Bazley against Temple for masses 3, 1 and 50 and charges −1/2, −1 and 2

In the 3D continuum (ħ = 1), three particles with masses 3, 1 and 50 and charges −1/2, −1 and 2 have
H = p₁²/6 + p₂²/2 + p₃²/100 + 1/(2r₁₂) − 1/r₁₃ − 2/r₂₃.
E is the bottom of the spectrum at zero total momentum.

Final and intermediate bounds are rounded outwards (lower ones down, upper ones up), with the masses around a fixed centre rounded up. Gaps come from the printed bounds.

1. Bazley's projection. Since p₃² = (p₁ + p₂)² = p₁²/3 − p₂²/2 + (3/2)((2/3)p₁ + p₂)², the kinetic energy is at least that of masses 2.95 and 1.02 around a fixed centre. Without 1/(2r₁₂) the ground state is exp(−2.95r₁₃ − 2.04r₂₃), at −1.475 − 2.04 = −3.515, and the next level is 1.10625 higher. That alone gives E ≥ −3.515. The bare ground state has ⟨r₁₂⟩ = 3/5.9 + 3/4.08 − (3·2.95² + 7·2.95·2.04 + 3·2.04²)/(2·4.99³) ≤ 0.9190, so by Cauchy–Schwarz 1/(2r₁₂) is at least (1/2)/0.9190 times its projector. That lifts this one state and leaves the next level where it is.
E ≥ −3.515 + min((1/2)/0.9190, 1.10625) ≥ −2.9710. It also shows that H's second level is at least −2.4088.

2. Unscreened exponents. For ψ = exp(−2.83r₁₃ − 1.96r₂₃),
Hψ/ψ = −2024473/600000 − 1/(15000r₁₃) − 0.0008/r₂₃ + 1/(2r₁₂) − 0.110936·cos θ, with θ the angle at 3.
1/r₁₃ has mean and standard deviation 2.83, and 1/r₂₃ has 1.96; cos θ has mean 0 and variance 1/3. These are independent. Particle 2's cloud has the potential 1/r − (1.96 + 1/r)e^(−3.92r), and ⟨1/r₁₂²⟩ = ∫k dk/((1 + k²/32.0356)(1 + k²/15.3664))².
⟨1/r₁₂⟩ = 2.83·1.96·(2.83² + 3·2.83·1.96 + 1.96²)/4.79³ ≈ 1.437945
⟨1/r₁₂²⟩ = 2·5.5468²·11.8505/4.1673² − 8·5.5468⁴·ln(2.83/1.96)/4.1673³ ≈ 3.552173, so Var(1/r₁₂) ≈ 1.4845
⟨1/(r₁₂r₁₃)⟩ = 2.83²·1.96·6.75/4.79² ≈ 4.618083, so their covariance is about 0.54870
⟨1/(r₁₂r₂₃)⟩ = 1.96²·2.83·7.62/4.79² ≈ 3.610626, so their covariance is about 0.79225
⟨cos θ/r₁₂⟩ = 5.5468²/4.79³ ≈ 0.27995
H's mean is −2024473/600000 − (1/15000)·2.83 − 0.0008·1.96 + (1/2)·1.437945, between −2.6570 and −2.6569, so E ≤ −2.6569. Its variance, about ((1/15000)·2.83)² + (0.0008·1.96)² + 0.110936²/3 + (1/4)·1.4845 − (1/15000)·0.54870 − 0.0008·0.79225 − 0.110936·0.27995, is at most 0.3436.
Temple's inequality, mean − variance/(second level − mean), gives E ≥ −2.6570 − 0.3436/(2.6569 − 2.4088) ≥ −4.0420.

3. Screened exponents. For ψ = exp(−2.6r₁₃ − 1.7r₂₃),
Hψ/ψ = −16009/6000 − 61/(750r₁₃) − 0.266/r₂₃ + 1/(2r₁₂) − 0.0884·cos θ.
1/r₁₃ has mean and standard deviation 2.6, and 1/r₂₃ has 1.7.
⟨1/r₁₂⟩ = 2.6·1.7·(2.6² + 3·2.6·1.7 + 1.7²)/4.3³ ≈ 1.273626
⟨1/r₁₂²⟩ = 2·4.42²·9.65/3.87² − 8·4.42⁴·ln(2.6/1.7)/3.87³ ≈ 2.792738, so Var(1/r₁₂) ≈ 1.1706
⟨1/(r₁₂r₁₃)⟩ = 2.6²·1.7·6/4.3² ≈ 3.729151, so their covariance is about 0.41772
⟨1/(r₁₂r₂₃)⟩ = 1.7²·2.6·6.9/4.3² ≈ 2.804035, so their covariance is about 0.63887
⟨cos θ/r₁₂⟩ = 4.42²/4.3³ ≈ 0.24572
H's mean is −16009/6000 − (61/750)·2.6 − 0.266·1.7 + (1/2)·1.273626, between −2.6951 and −2.6950, so E ≤ −2.6950. Its variance, about ((61/750)·2.6)² + (0.266·1.7)² + 0.0884²/3 + (1/4)·1.1706 − (61/750)·0.41772 − 0.266·0.63887 − 0.0884·0.24572, is at most 0.3189.
Temple's inequality gives E ≥ −2.6951 − 0.3189/(2.6950 − 2.4088) ≥ −3.8094.

4. Retuned exponents, aimed at Temple's bound. For ψ = exp(−2.7r₁₃ − 1.82r₂₃),
Hψ/ψ = −2.977224 − 0.046/r₁₃ − 0.1436/r₂₃ + 1/(2r₁₂) − 0.09828·cos θ.
1/r₁₃ has mean and standard deviation 2.7, and 1/r₂₃ has 1.82.
⟨1/r₁₂⟩ = 2.7·1.82·(2.7² + 3·2.7·1.82 + 1.82²)/4.52³ ≈ 1.348658
⟨1/r₁₂²⟩ = 2·4.914²·10.6024/3.9776² − 8·4.914⁴·ln(2.7/1.82)/3.9776³ ≈ 3.127801, so Var(1/r₁₂) ≈ 1.30892
⟨1/(r₁₂r₁₃)⟩ = 2.7²·1.82·6.34/4.52² ≈ 4.117289, so their covariance is about 0.475912
⟨1/(r₁₂r₂₃)⟩ = 1.82²·2.7·7.22/4.52² ≈ 3.160581, so their covariance is about 0.706023
⟨cos θ/r₁₂⟩ = 4.914²/4.52³ ≈ 0.261490
H's mean is −2.977224 − 0.046·2.7 − 0.1436·1.82 + (1/2)·1.348658, between −2.6885 and −2.6884, so E ≤ −2.6884. Its variance, about (0.046·2.7)² + (0.1436·1.82)² + 0.09828²/3 + (1/4)·1.30892 − 0.046·0.475912 − 0.1436·0.706023 − 0.09828·0.261490, is at most 0.2653.
Temple's inequality gives E ≥ −2.6885 − 0.2653/(2.6884 − 2.4088) ≥ −3.6374.

Result: −2.9710 ≤ E ≤ −2.6950. Relative to the trial state's total binding, 2.6950, the gaps are 30.4% (no repulsion), 10.2% (Bazley), 50.0% (Temple, unscreened exponents), 41.4% (Temple, screened exponents) and 35.0% (Temple, retuned exponents). A large basis gives −2.7129 (uncertified), 0.2581 above the lower bound and 0.0179 below the upper. By Eckart's inequality, the ground state's weight in exp(−2.6r₁₃ − 1.7r₂₃) is at least (2.6950 − 2.4088)/(2.9710 − 2.4088) ≥ 0.50.